18 + 4 unequal charges on the sphere S² with the long-range repulsion −r

22 classical particles lie on the unit sphere in ℝ³: 18 of kind A with charge q = 1 and 4 of kind B with charge q = 2. A pair at chord distance r has the energy qq′ times −r. Enclose the lowest total energy E₀.

Bounds are rounded outwards (lower ones down, upper ones up). Unless stated otherwise, gaps come from the printed bounds.

With t = x·y = 1 − r²/2, two unit charges have f(t) = −(2 − 2t)^(1/2). The zonal polynomials of S² are P₁ = t, P₂ = (3t² − 1)/2, P₃ = (5t³ − 3t)/2, P₄ = (35t⁴ − 30t² + 3)/8, … By the addition theorem, Σ_ij z_i z_j P_k(t_ij) ≥ 0 for any weights z.

First take z = q. Then any h = Σ c_k P_k ≤ f with c₁, c₂, … ≥ 0 gives E₀ ≥ [676c₀ − 34h(1)]/2, as Σq = 26 and Σq² = 34. That is the Delsarte–Yudin problem for M = 338/17 ≈ 19.882 equal particles. If their low multipoles vanished, a particle's partners would have Σ t^j = M⟨t^j⟩ − 1, with the uniform average ⟨t^j⟩, that is −1, 5.6275, −1, 2.9765, −1, 1.8403, … The best h of degree m touches f at the nodes t of their Gauss or Radau rule, with weights w, and proves 17 Σ w f. The table uses the unrounded t and w.
m | t (w) | f(t) | lower bound
1 | −0.053 (18.88) | −1.451 | −465.9
2 | −1 (4.68), 0.259 (14.21) | −2.000, −1.218 | −453.04
3 | −0.606 (9.27), 0.480 (9.61) | −1.792, −1.019 | −449.01
4 | −1 (2.02), −0.348 (9.4), 0.575 (7.46) | −2.000, −1.642, −0.9220 | −448.016
5 | −0.801 (4.88), −0.109 (8.03), 0.634 (5.97) | −1.898, −1.489, −0.8556 | −447.652
6 | −1 (0.99), −0.656 (5.39), −0.003 (7.07), 0.653 (5.43) | −2.000, −1.820, −1.416, −0.8331 | −447.580

A single h touches f at the same t for all pairs, whatever their charges. Instead give pairs of the kinds a and b their own h_ab = c_ab + Σ G_k[a, b] P_k ≤ f. If the matrices G_k are positive semidefinite, each multipole term T_k = ½ Σ_ij q_i q_j G_k[a_i, a_j] P_k(t_ij) is nonnegative, and E is a constant plus Σ_pairs qq′(f − h_ab) + Σ T_k. A certificate of degree 4, checked in interval arithmetic, is
h_AA = −1.34211 + 0.7805 P₁ + 0.1613 P₂ + 0.056 P₃ + 0.0173 P₄
h_AB = −1.34353 + 0.774 P₁ + 0.1534 P₂ + 0.0478 P₃ + 0.0119 P₄
h_BB = −1.34561 + 0.7676 P₁ + 0.146 P₂ + 0.041 P₃ + 0.0082 P₄
The G_k pass an exact positivity test, with determinants 3.6×10⁻⁵, 1.8×10⁻⁵, 1.1×10⁻⁵, 2.5×10⁻⁷. The constant is qq′c_ab for each pair, less ½q² Σ_k G_k[a, a] for each particle:
E₀ ≥ 153 × (−1.34211) + 144 × (−1.34353) + 24 × (−1.34561) − 9 × 1.0151 − 8 × 0.9628 = −447.94409.

Semidefinite programs give the best certificates. The middle columns are the dual optimum's nearest shell with at least 0.05 partners, as t (partners), and are uncertified.
degree | A around A | A around B | B around B | lower bound | seconds
1 | −0.026 (17) | −0.071 (18) | −0.117 (3) | −465.8 | 0.04
2 | 0.296 (13.15) | 0.232 (12.69) | 0.166 (2.74) | −452.99 | 0.07
4 | 0.628 (7.13) | 0.526 (5.95) | 0.426 (2.18) | −447.939 | 0.1
6 | 0.728 (4.79) | 0.574 (4.61) | 0.445 (2.31) | −447.4599 | 0.2
8 | 0.735 (4.67) | 0.603 (3.34) | 0.473 (2.59) | −447.4197 | 0.3
13 | 0.737 (4.59) | 0.603 (3.36) | 0.472 (2.58) | −447.41791 | 0.5
22 | 0.737 (4.59) | 0.603 (3.35) | 0.472 (2.58) | −447.41784 | 0.6

The best of 800 numerical descents (point group C2v) has its nearest pairs in these ranges (up to four in a row).
pairs | t (partners) | energy of all such pairs
A around A | 0.78 to 0.65 (4.56), 0.38 to 0.06 (5.44), −0.03 (0.44), −0.15 to −0.19 (0.44) | −201.29773
A around B | 0.62 to 0.55 (3.5), 0.05 to 0.02 (2.5), −0.04 to −0.05 (2), −0.21 (1) | −218.98880
B around B | 0.48 to 0.46 (2.5), −0.37 (0.5) | −27.12165
So −447.41784 ≤ E₀ ≤ −447.40818. Relative to the correlation energy (the 19.41 saved over random positions), the gap is 0.89% with a single h of degree 6, and with matrices 95% at degree 1, 29% at 2, 2.7% at 4, 0.27% at 6, 0.059% at 8, 0.050% at 13 and 0.050% at 22.

From unrounded values, the last gap comes from f − h on AA pairs (36%), T₈ (10%), T₅ (8%), T₃ (8%) and other terms, each no larger (38% in all). In the degree-22 certificate, the top eigenvectors of G₁, G₂, …, times the charges, weight a B 1.98, 1.86, 1.63, 1.26, 0.76 times as much as an A, against the charge ratio 2.